Bounds on BeHe₂⁶⁺ (isosceles triangle with apex angle 30°, R = 1 bohr) carried over from other molecules

Two electrons move in the continuum around fixed nuclei: He(1) and He(2) are each a distance R from Be, at an angle of 30°, where R = 1. In atomic units Ĥ = h₁ + h₂ + 1/r₁₂, with h = −∇²/2 − 2/r_He(1) − 4/r_Be − 2/r_He(2). Energies omit the nuclear repulsion, 4/0.5176 + 2·8/1 ≈ 23.73. The point group is C2v, with He(1) at (0, 0.26, −0.48), Be at (0, 0, 0.48) and He(2) at (0, −0.26, −0.48). How well do certified results for other charges and sizes bound the energy E of its lowest singlet and triplet, with no new integral?

Bounds are rounded outwards (lower ones down, upper ones up), with L/κ and its weighted sum rounded down. Percentages come from the printed numbers.

Let another molecule have the certified lower bound L, and fit on some of these centres when enlarged κ times. Scaling gives κT − ΣZ/r + 1/r₁₂ ≥ L/κ with its charges Z, where T is the kinetic energy. Averaging over equivalent placings shares those charges out. From a library of solved molecules of comparable charge and size, a linear program picks some, with weights w that use no more repulsion than Ĥ has (Σw ≤ 1), and leave a share t = 1 − Σwκ ≥ 0 of T. If charges totalling z are still missing, they and tT are bounded like a hydrogenic atom, which costs z²/t for singlets and 5z²/(8t) for triplets. Then E is at least Σ wL/κ less that cost. Each row names a molecule, its charges and the centres that it is put on, and κ is the first two centres' distance here over that in the molecule (rounded up if irrational).

singlets of diatomics | L | κ | Z at He(1) | Z at Be | L/κ | w
Be₂⁶⁺ (4, 4) on He(1), Be | −23.854 | 1/1 = 1 | 2 | 4 | −23.854 | 1
weighted sum |  | 1 | 2 | 4 | −23.8540 | 1

No charge is missing, so E ≥ −23.8540.

singlets of up to three centres | L | κ | Z at He(1) | Z at Be | L/κ | w
LiHeH⁴⁺ (2, 3, 1) on He(1), Be, He(2) | −12.745 | 1/1.25 = 0.8 | 1.5 | 3 | −15.932 | 0.625
LiHe₂⁵⁺ (2, 3, 2) on He(1), Be, He(2) | −17.398 | 1/1 = 1 | 2 | 3 | −17.398 | 0.0625
C₂¹⁰⁺ (6, 6) on He(1), Be | −50.861 | 1/0.8 = 1.25 | 3 | 6 | −40.689 | 0.25
NC¹¹⁺ (7, 6) on Be, He(1) | −72.125 | 1/0.5 = 2 | 3 | 7 | −36.063 | 0.0625
weighted sum |  | 1 | 2 | 4 | −23.4711 | 1

No charge is missing, so E ≥ −23.4711. From above, the library's best singlet trial function for this shape, that of BHe₂⁷⁺ (2, 5, 2) on He(1), Be, He(2), with κ = 1.25, has T ≤ 20.767, 1/r₁₂ ≤ 2.630 and Σ1/r ≥ 2.905 at He(1)/He(2) and 8.871 at Be, so E ≤ 20.767/1.25² + (2.630 − 4·2.905 − 4·8.871)/1.25 ≤ −22.288.

triplets of diatomics | L | κ | Z at He(1) | Z at Be | L/κ | w
Be₂⁶⁺ (4, 4) on He(1), Be | −22.842 | 1/1 = 1 | 2 | 4 | −22.842 | 1
weighted sum |  | 1 | 2 | 4 | −22.8420 | 1

No charge is missing, so E ≥ −22.8420.

triplets of up to three centres | L | κ | Z at He(1) | Z at Be | L/κ | w
LiHeH⁴⁺ (2, 3, 1) on He(1), Be, He(2) | −11.725 | 1/1.25 = 0.8 | 1.5 | 3 | −14.657 | 10/19
BHe₂⁷⁺ (2, 5, 2) on He(1), Be, He(2) | −28.035 | 1/0.8 = 1.25 | 2 | 5 | −22.428 | 4/19
Li₂He⁶⁺ (3, 2, 3) on He(1), Be, He(2) | −19.536 | 1/1 = 1 | 3 | 2 | −19.536 | 1/19
C₂¹⁰⁺ (6, 6) on He(1), Be | −49.728 | 1/0.8 = 1.25 | 3 | 6 | −39.783 | 4/19
weighted sum |  | 1 | 2 | 4 | −21.8395 | 1

No charge is missing, so E ≥ −21.8395. From above, the library's best triplet trial function for this shape, that of BHe₂⁷⁺ (2, 5, 2) on He(1), Be, He(2), with κ = 1.25, has T ≤ 19.421, 1/r₁₂ ≤ 1.248 and Σ1/r ≥ 4.084 at He(1)/He(2) and 6.472 at Be, so E ≤ 19.421/1.25² + (1.248 − 4·4.084 − 4·6.472)/1.25 ≤ −20.351.

Solving this system directly shows the losses. In brackets is each bound's distance from the direct upper bound, relative to the ionization energy (the ion's ground energy, from a separate trial function, less this level's upper bound: −12.248 + 22.446 = 10.198 for ¹A₁, −12.248 + 20.450 = 8.202 for ³A₁):

spin | direct enclosure | direct, without electron repulsion | carried lower bounds | carried upper bound
singlet | [−22.4466361, −22.4465882] | −24.500 (20%) | −23.8540 (14%), −23.4711 (10%) | −22.288 (1.6%)
triplet | [−20.4502049, −20.4501780] | −21.483 (13%) | −22.8420 (29%), −21.8395 (17%) | −20.351 (1.2%)

The carried bounds alone put the triplet at least 0.4485 above the singlet.